The lowest band of a two-dimensional electron in a reversing magnetic field

H = −∂²/∂x² + (−i∂/∂y − A(x))² acts in the continuum plane. The field B = A′ is −2 for x < 0 and 1 for x > 0, and A(0) = 0. Enclose E, the bottom of the spectrum.

Bounds are rounded outwards (lower ones down, upper ones up), and the least values of G and the parabolas' minima are rounded down. Gaps come from the printed numbers.

Here A = −2x and x in turn. For ψ = e^(iky)f(x), the potential for f is (A − k)², with lowest level E(k). The commutator of the two velocities gives H ≥ −B ≥ −1. Dropping the field altogether gives 0.

From above, take f = 6 + x − x² on −2 < x < 3, and 0 elsewhere.
x | ∫f² | ∫f′² | ∫Af² | ∫A²f²
−2 to 0 | 496/15 | 62/3 | 584/15 | 7232/105
0 to 3 | 711/10 | 21 | 1431/20 | 3564/35
The best k is ⟨A⟩ ≈ 1.06064, with energy 0.4000 + 1.6388 − 1.1250, so E ≤ 0.914.

At k = 0.9, for any continuous F, expanding ∫(f′ + Ff)² ≥ 0 bounds E(k) by the least of G = F′ − F² + (A − 0.9)².
x | F | G | least
below −1 | 0.14 + 1.6x | 2.3904 + 3.152x + 1.44x² | 0.665
−1 to −0.75 | 0.14 + 1.6x | 2.3904 + 3.152x + 1.44x² | 0.678
−0.75 to −0.5 | 0.02 + 1.44x | 2.2496 + 3.5424x + 1.9264x² | 0.676
−0.5 to −0.25 | −0.12 + 1.16x | 1.9556 + 3.8784x + 2.6544x² | 0.680
−0.25 to 0 | −0.24 + 0.68x | 1.4324 + 3.9264x + 3.5376x² | 0.671
0 to 0.25 | −0.24 + 0.28x | 1.0324 − 1.6656x + 0.9216x² | 0.673
0.25 to 0.5 | −0.3 + 0.52x | 1.24 − 1.488x + 0.7296x² | 0.678
0.5 to 0.75 | −0.38 + 0.68x | 1.3456 − 1.2832x + 0.5376x² | 0.685
0.75 to 1 | −0.44 + 0.76x | 1.3764 − 1.1312x + 0.4224x² | 0.667
1 to 1.25 | −0.48 + 0.8x | 1.3796 − 1.032x + 0.36x² | 0.652
1.25 to 1.5 | −0.53 + 0.84x | 1.3691 − 0.9096x + 0.2944x² | 0.667
1.5 to 1.75 | −0.53 + 0.84x | 1.3691 − 0.9096x + 0.2944x² | 0.666
1.75 to 2 | −0.53 + 0.84x | 1.3691 − 0.9096x + 0.2944x² | 0.678
above 2 | −0.65 + 0.9x | 1.2875 − 0.63x + 0.19x² | 0.787
So E(0.9) ≥ 0.652, against an uncertified estimate of 0.783.

Outside −4 ≤ k ≤ 4, |A − k| ≥ 4 at x = 0. Any zero of A − k then has 2.5 magnetic lengths of uniform field on each side. Cut out with Neumann ends, that oscillator starts above 0.98|B|, and the potential is higher everywhere else, so E(k) ≥ 0.98. In between, E(k) − k² is a minimum of functions linear in k, so it's concave and lies above its chords. Fine step potentials bound E(k) at each node:
k | E(k) ≥ | parabola below E back to the last node (rounded) | its minimum
−4 | 21.269 | – | –
0 | 1.357 | k² − 0.9780k + 1.3570 | 1.357 at 0
0.8 | 0.792 | k² − 1.5063k + 1.3570 | 0.789 at 0.75
0.92 | 0.782 | k² − 1.8033k + 1.5947 | 0.781 at 0.90
1 | 0.784 | k² − 1.8950k + 1.6790 | 0.781 at 0.948
1.2 | 0.811 | k² − 2.0650k + 1.8490 | 0.782 at 1.03
1.7 | 0.935 | k² − 2.6520k + 2.5534 | 0.795 at 1.33
2.5 | 0.998 | k² − 4.1213k + 5.0511 | 0.804 at 2.06
3.2 | 0.999 | k² − 5.6986k + 8.9944 | 0.875 at 2.85
4 | 0.999 | k² − 7.2000k + 13.7990 | 0.839 at 3.60
The weakest stretch, 0.92 to 1, gives E ≥ 0.781.

Finite elements at k = 0.939 give E ≤ 0.78252. Adding nodes where the bound is weakest, with each E(k) bounded to five places:
nodes | weakest k | lower | gap/max abs(B) | seconds
2 | 1.27 | −6.5 | 3.6 | 0.9
4 | 1.68 | 0.32 | 0.23 | 1
7 | 1.24 | 0.725 | 0.029 | 2
11 | 0.90 | 0.78230 | 1.1e-4 | 3
13 | 0.94 | 0.78240 | 6.0e-5 | 4
With 13 nodes, the parabolas stay above the unrounded upper bound outside [0.92, 1], so any minimizing k lies there.

At k = 0.939, ⟨x⟩ ≈ 0.59, ⟨(A − k)²⟩ ≈ 0.391 and E″ ≈ 1.0, and the regions hold 0.2447 and 0.7553 of the state (uncertified). The band dips at least 0.217 below the bulk Landau level 1.